20 + 6 unequal charges on the sphere S⁴ with the Coulomb repulsion 1/r

26 classical particles lie on the unit sphere in ℝ⁵: 20 of kind A with charge q = 1 and 6 of kind B with charge q = 6. A pair at chord distance r has the energy qq′ times 1/r. Enclose the lowest total energy E₀.

Bounds are rounded outwards (lower ones down, upper ones up). Unless stated otherwise, gaps come from the printed bounds, and shares of the gap are rounded so that they add up.

With t = x·y = 1 − r²/2, two unit charges have f(t) = 1/(2 − 2t)^(1/2). The zonal polynomials of S⁴ are P₁ = t, P₂ = (5t² − 1)/4, P₃ = (7t³ − 3t)/4, P₄ = (21t⁴ − 14t² + 1)/8, … By the addition theorem, Σ_ij z_i z_j P_k(t_ij) ≥ 0 for any weights z.

First take z = q. Then any h = Σ c_k P_k ≤ f with c₁, c₂, … ≥ 0 gives E₀ ≥ [3136c₀ − 236h(1)]/2, as Σq = 56 and Σq² = 236. That is the Delsarte–Yudin problem for M = 784/59 ≈ 13.288 equal particles. If their low multipoles vanished, a particle's partners would have Σ t^j = M⟨t^j⟩ − 1, with the uniform average ⟨t^j⟩, that is −1, 1.6576, −1, 0.139, … The best h of degree m touches f at the nodes t of their Gauss or Radau rule, with weights w, and proves 118 Σ w f. The table uses the unrounded t and w.
m | t (w) | f(t) | lower bound
1 | −0.081 (12.29) | 0.6800 | 985.9
2 | −1 (1.62), 0.058 (10.67) | 0.5000, 0.7287 | 1012.7
3 | −0.681 (3.23), 0.132 (9.06) | 0.5453, 0.7592 | 1019.3

A single h touches f at the same t for all pairs, whatever their charges. Instead give pairs of the kinds a and b their own h_ab = c_ab + Σ G_k[a, b] P_k ≤ f. If the matrices G_k are positive semidefinite, each multipole term T_k = ½ Σ_ij q_i q_j G_k[a_i, a_j] P_k(t_ij) is nonnegative, and E is a constant plus Σ_pairs qq′(f − h_ab) + Σ T_k. A certificate of degree 4, checked in interval arithmetic, is
h_AA = 0.778187 + 0.4953 P₁ + 0.35544 P₂ + 0.22708 P₃ + 0.08874 P₄
h_AB = 0.762119 + 0.42404 P₁ + 0.22852 P₂ + 0.07872 P₃ + 0.00082 P₄
h_BB = 0.743389 + 0.36304 P₁ + 0.14693 P₂ + 0.02729 P₃ + 0.00001 P₄
The G_k pass an exact positivity test, with determinants 3.8×10⁻⁶, 3.4×10⁻⁶, 1.7×10⁻⁷, 2.2×10⁻⁷. The constant is qq′c_ab for each pair, less ½q² Σ_k G_k[a, a] for each particle:
E₀ ≥ 190 × 0.778187 + 720 × 0.762119 + 540 × 0.743389 − 10 × 1.16656 − 108 × 0.53727 = 1028.32051.

Semidefinite programs give the best certificates. The middle columns are the dual optimum's nearest shell with at least 0.05 partners, as t (partners), and are uncertified.
degree | A around A | A around B | B around B | lower bound | seconds
1 | 0.038 (19) | −0.055 (20) | −0.158 (5) | 987.5 | 0.07
2 | 0.257 (17.13) | 0.1 (16.16) | −0.086 (4.84) | 1015.8 | 0.08
4 | 0.538 (8.14) | 0.206 (14.1) | −0.09 (4.58) | 1028.327 | 0.1
5 | 0.554 (7.32) | 0.235 (12.8) | −0.078 (4.53) | 1029.373 | 0.2
9 | 0.554 (7.32) | 0.235 (12.8) | −0.078 (4.53) | 1029.373 | 0.2
16 | 0.554 (7.32) | 0.235 (12.8) | −0.078 (4.53) | 1029.373 | 0.5

The best of 800 numerical descents has its nearest pairs in these ranges (up to four in a row).
pairs | t (partners) | energy of all such pairs
A around A | 0.67 to 0.51 (5.8), 0.35 (0.2), 0.23 to 0.09 (2.8), 0.01 to −0.004 (2.4) | 150.401
A around B | 0.33 to 0.27 (6), 0.2 (5.33), 0.08 to 0.05 (1.67), −0.1 (0.67) | 521.372
B around B | −0.04 to −0.1 (4.33), −0.78 (0.67) | 358.394
So 1029.373 ≤ E₀ ≤ 1030.167. Relative to the correlation energy (the 129.8 saved over random positions), the gap is 8.4% with a single h of degree 3, and with matrices 33% at degree 1, 11% at 2, 1.4% at 4, 0.61% at 5, 0.61% at 9 and 0.61% at 16.

From unrounded values, the last gap comes from f − h on AB pairs (46%), f − h on AA pairs (29%), T₅ (11%), T₃ (5%) and other terms, each no larger (9% in all). In the degree-16 certificate, the top eigenvectors of G₁, G₂, …, times the charges, weight a B 5.05, 3.7, 1.83, −0.11, −1.32 times as much as an A, against the charge ratio 6.